Model of an ion on its first red and second blue sidebands: seventh level of a sector

A doublet (σz = ±1, σ₊ = σ₋† = |↑⟩⟨↓|) couples to an untruncated oscillator a. In units of a's quantum,
H = a†a + 0.5σz + 0.6(aσ₊ + a†σ₋) + 0.4(a†²σ₊ + a²σ₋).
Enclose the seventh-lowest eigenvalue E among the states that H connects to |0,↑⟩ (no quanta).

Bounds are rounded outwards (lower ones down, upper ones up). Gaps come from the printed numbers.

a²σ₋ annihilates |0,↑⟩, and a†σ₋ and a†²σ₊ alternately generate |0,↑⟩, |1,↓⟩, |3,↑⟩, |4,↓⟩, |6,↑⟩, …. In this chain d(n) = ⟨n|H|n⟩ and β(n) = ⟨n−1|H|n⟩², counting sites from 0.
|3j,↑⟩: d(2j) = 3j + 0.5, β(2j) = 0.16(3j)(3j−1).
|3j+1,↓⟩: d(2j+1) = (3j+1) − 0.5 = 3j + 0.5, β(2j+1) = 0.36(3j+1).
Thus d = 0.5, 0.5, 3.5, 3.5, 6.5, 6.5, 9.5, 9.5, … and β = 0, 0.36, 0.96, 1.44, 4.8, 2.52, 11.52, 3.6, ….

For any weight q > 0, a link can lower the energy by at most qψ(n)² + (β/q)ψ(n−1)², by a completed square. So H ≥ diag R, with R(n) = d(n) − q(n) − β(n+1)/q(n+1) and q(0) = 0. For the tail, q(2j) = 0.5(3j) and q(2j+1) = 0.2(3j+1) give
R(2j) = 3j + 0.5 − 0.5(3j) − 1.8 = 1.5j − 1.3,
R(2j+1) = 3j + 0.5 − 0.2(3j+1) − 0.32(3j+2) = 1.44j − 0.34.
Beyond site 17, R(n) ≥ R(18) = 12.2 ≥ x = 7.433, so there the pivots of H − x, eliminated inwards by p(n) = d(n) − x − β(n+1)/p(n+1), are at least q(n). From q(18) = 13.5, rounding down:
p(17): 17.067 − 112.32/13.5 → 8.747
p(16): 17.067 − 9/8.747 → 16.038
p(15): 14.067 − 88.32/16.038 → 8.56
p(14): 14.067 − 7.92/8.56 → 13.141
p(13): 11.067 − 67.2/13.141 → 5.953
p(12): 11.067 − 6.84/5.953 → 9.917
p(11): 8.067 − 48.96/9.917 → 3.13
p(10): 8.067 − 5.76/3.13 → 6.226
p(9): 5.067 − 33.6/6.226 → −0.33
p(8): 5.067 + 4.68/0.33 → 19.248
p(7): 2.067 − 21.12/19.248 → 0.969
p(6): 2.067 − 3.6/0.969 → −1.649
p(5): −0.933 + 11.52/1.649 → 6.053
p(4): −0.933 − 2.52/6.053 → −1.35
p(3): −3.933 + 4.8/1.35 → −0.378
p(2): −3.933 + 1.44/0.378 → −0.124
p(1): −6.933 + 0.96/0.124 → 0.808
p(0): −6.933 − 0.36/0.808 → −7.379
With six negative pivots, Sylvester's law of inertia allows at most six levels below x, so E ≥ 7.433.

Cutting the chain after site 17 can only raise each level (Ritz). At x = 7.435, rounding up:
p(17): 17.065 → 17.065
p(16): 17.065 − 9/17.065 → 16.538
p(15): 14.065 − 88.32/16.538 → 8.725
p(14): 14.065 − 7.92/8.725 → 13.158
p(13): 11.065 − 67.2/13.158 → 5.958
p(12): 11.065 − 6.84/5.958 → 9.917
p(11): 8.065 − 48.96/9.917 → 3.129
p(10): 8.065 − 5.76/3.129 → 6.225
p(9): 5.065 − 33.6/6.225 → −0.332
p(8): 5.065 + 4.68/0.332 → 19.162
p(7): 2.065 − 21.12/19.162 → 0.963
p(6): 2.065 − 3.6/0.963 → −1.673
p(5): −0.935 + 11.52/1.673 → 5.951
p(4): −0.935 − 2.52/5.951 → −1.358
p(3): −3.935 + 4.8/1.358 → −0.4
p(2): −3.935 + 1.44/0.4 → −0.335
p(1): −6.935 + 0.96/0.335 → −4.069
p(0): −6.935 + 0.36/4.069 → −6.846
Seven are negative, so E < 7.435.

Likewise, with more digits and enough sites to converge, for levels 1 to 8:
level | uncoupled | lower | upper
1 | 0.5 | −0.2638 | −0.2637
2 | 0.5 | 0.8850 | 0.8851
3 | 3.5 | 1.7550 | 1.7551
4 | 3.5 | 3.5247 | 3.5248
5 | 6.5 | 4.4235 | 4.4236
6 | 6.5 | 5.6383 | 5.6384
7 | 9.5 | 7.4336 | 7.4337
8 | 9.5 | 8.0951 | 8.0952
Levels 7 and 8 stay at least 0.661 apart.

Levels 6 to 8 have the mean spacing D ≈ 1.23. Each row is a separate certificate, whose pivots keep more digits than the worked ones.
last site kept | lower (pivots) | upper (chain cut there) | gap/D | time
6 | 3.98 (tail) | 11.88 | 6.4 | 5 ms
8 | 5.42 (tail) | 8.06 | 2.1 | 4 ms
11 | 7.34 | 7.72 | 0.31 | 4 ms
14 | 7.4284 | 7.4377 | 0.0076 | 4 ms
17 | 7.433574 | 7.433664 | 7.3e-5 | 4 ms
21 | 7.433616067 | 7.433616089 | 1.8e-8 | 4 ms
(tail): set by the least R further out.

The uncertified eigenvector's largest weights are 26% on |13,↓⟩, 23% on |15,↑⟩ and 13% on |16,↓⟩, with ⟨a†a⟩ ≈ 12.8 and ⟨σz⟩ ≈ −0.128.